Glauber dynamics of the three-state Potts model on the rectangular lattice

Every site of the rectangular lattice (each site has 2 horizontal bonds and 2 vertical bonds) has a colour a, b or c. A configuration's weight has a factor 5/4 per horizontal bond with equal colours, 3/5 per vertical bond with equal colours and 2 per a. At rate 1 each site is redrawn given the rest. Bound the generator's least nonzero decay rate Δ, for all large periodic systems whose sides are multiples of 6 cells.

All bounds and ranges are rounded outwards (lower limits down, upper ones up). The percentage width comes from the printed bounds.

Dobrushin's bound. A one-site difference between two coupled copies heals at rate 1. It spreads to a neighbour no faster than its influence, the total variation by which it changes that neighbour's law. So Δ ≥ 1 − Σ influence. Throughout, outside neighbours are treated as independent, even if shared or adjacent, which only adds cases. A site's law, as one neighbour (the partner) changes, with one row for each value of its odds, up to symmetry:
other neighbours | odds a:b:c without the partner | odds if the partner is a, b, c | influence (decimals rounded up)
horizontal bond (largest only):
horizontal a, vertical ab | 15:6:10 | 75:24:40, 6:3:4, 30:12:25 | 855/9313
horizontal a, vertical bb | 125:18:50 | 625:72:200, 50:9:20, 250:36:125 | 0.0885
horizontal b, vertical aa | 72:125:100 | 18:25:20, 288:625:400, 72:125:125 | 0.0879
horizontal b, vertical ac | 24:25:12 | 30:25:12, 96:125:48, 24:25:15 | 0.0916
horizontal b, vertical ab | 24:15:20 | 6:3:4, 96:75:80, 24:15:25 | 9/104
horizontal b, vertical cc | 200:125:36 | 250:125:36, 800:625:144, 40:25:9 | 0.0984
horizontal b, vertical bc | 40:15:12 | 50:15:12, 160:75:48, 8:3:3 | 0.0840
horizontal b, vertical bb | 40:9:20 | 50:9:20, 32:9:16, 40:9:25 | 270/2923
vertical bond (largest only):
horizontal aa, vertical a | 15:8:8 | 9:8:8, 75:24:40, 75:40:24 | 624/3475
horizontal aa, vertical b | 125:24:40 | 75:24:40, 625:72:200, 125:24:24 | 0.1830
horizontal ab, vertical c | 50:25:12 | 30:25:12, 50:15:12, 250:125:36 | 1040/5159
horizontal ab, vertical b | 10:3:4 | 6:3:4, 50:9:20, 50:15:12 | 188/1001
horizontal bc, vertical b | 8:3:5 | 24:15:25, 40:9:25, 8:3:3 | 11/56
horizontal bb, vertical a | 96:125:80 | 288:625:400, 96:75:80, 96:125:48 | 0.1773
horizontal bb, vertical c | 160:125:48 | 96:125:48, 160:75:48, 800:625:144 | 0.2085
horizontal bb, vertical b | 32:15:16 | 96:75:80, 32:9:16, 160:75:48 | 0.1830
With the largest influences rounded up, 1 − (2·0.0984 + 2·0.2085) gives Δ ≥ 0.3862.

Pairs. Minus the generator is a sum H of projectors hₓ = 1 − (conditional average over site x), which commute unless adjacent, so H² ≥ H + Σ{h,h′} over bonds. Also {h,h′} ≥ −c(h + h′), with c the two sites' maximal correlation given the rest. The largest distinct values:
bond | their odds without each other | joint weights | c²
horizontal | 15:6:10, 200:36:125 | [[1500,216,750], [480,108,300], [800,144,625]] | 0.00860
horizontal | 24:25:12, 200:125:36 | [[24000,12000,3456], [20000,15625,3600], [9600,6000,2160]] | 0.00879
horizontal | 40:9:20, 200:36:125 | [[2000,288,1000], [360,81,225], [800,144,625]] | 0.00860
horizontal | 200:125:36, 200:125:36 | [[40000,20000,5760], [20000,15625,3600], [5760,3600,1296]] | 0.00931
vertical | 50:25:12, 50:25:12 | [[7500,6250,3000], [6250,1875,1500], [3000,1500,432]] | 0.0376
vertical | 50:25:12, 160:125:48 | [[24000,31250,12000], [20000,9375,6000], [9600,7500,1728]] | 0.0395
vertical | 160:125:48, 160:125:48 | [[76800,100000,38400], [100000,46875,30000], [38400,30000,6912]] | 0.0419
vertical | 160:125:48, 8:5:3 | [[3840,4000,2400], [5000,1875,1875], [1920,1200,432]] | 0.0386
So c ≤ 0.0965 on horizontal bonds and 0.2047 on vertical bonds. Then 1 − (2·0.0965 + 2·0.2047) gives Δ ≥ 0.3976.

Clusters. A semidefinite program shares the products in H² among the connected sets of k sites, so that each set's Σb{h,h′} + Σah is ≥ 0 for every boundary. Then Δ ≥ 1 − Σa, summed over the sets that contain a site.
k | shapes | boundary cases | Δ ≥ (each a constant) | Δ ≥ (each a depends on the neighbours) | unknowns in the latter | seconds
2 | 2 | 342 | 0.3978 | 0.472 | 108 | 0.5

Upper bound. Δ ≤ ⟨H²⟩/⟨H⟩ for any test function. Take Σεₓuₓ, with u = 1, 0, 0 on a, b, c and ε changing sign across vertical bonds only. With dₓ = hₓuₓ, the ratio is 1 + 2Σ_bonds Re(ε*ε′)⟨dd′⟩/Σ_sites |ε|²⟨d²⟩. Each average lies between its extremes over all boundary conditions of a surrounding patch:
patch | ⟨d²⟩ | ⟨dd′⟩ horizontal | ⟨dd′⟩ vertical | Δ ≤
8 sites (0.07 s) | 0.222 to 0.233 | −0.0187 to −0.0168 | 0.038 to 0.0405 | 0.530
10 sites (0.1 s) | 0.224 to 0.232 | −0.0186 to −0.0171 | 0.0383 to 0.0403 | 0.523
12 sites (0.6 s) | 0.225 to 0.232 | −0.0185 to −0.0173 | 0.0386 to 0.0402 | 0.519
Per cell, the last is 1 + (−2·0.0173 − 2·0.0386)/(0.232). So 0.472 ≤ Δ ≤ 0.519, a width of 9.1% of the upper bound.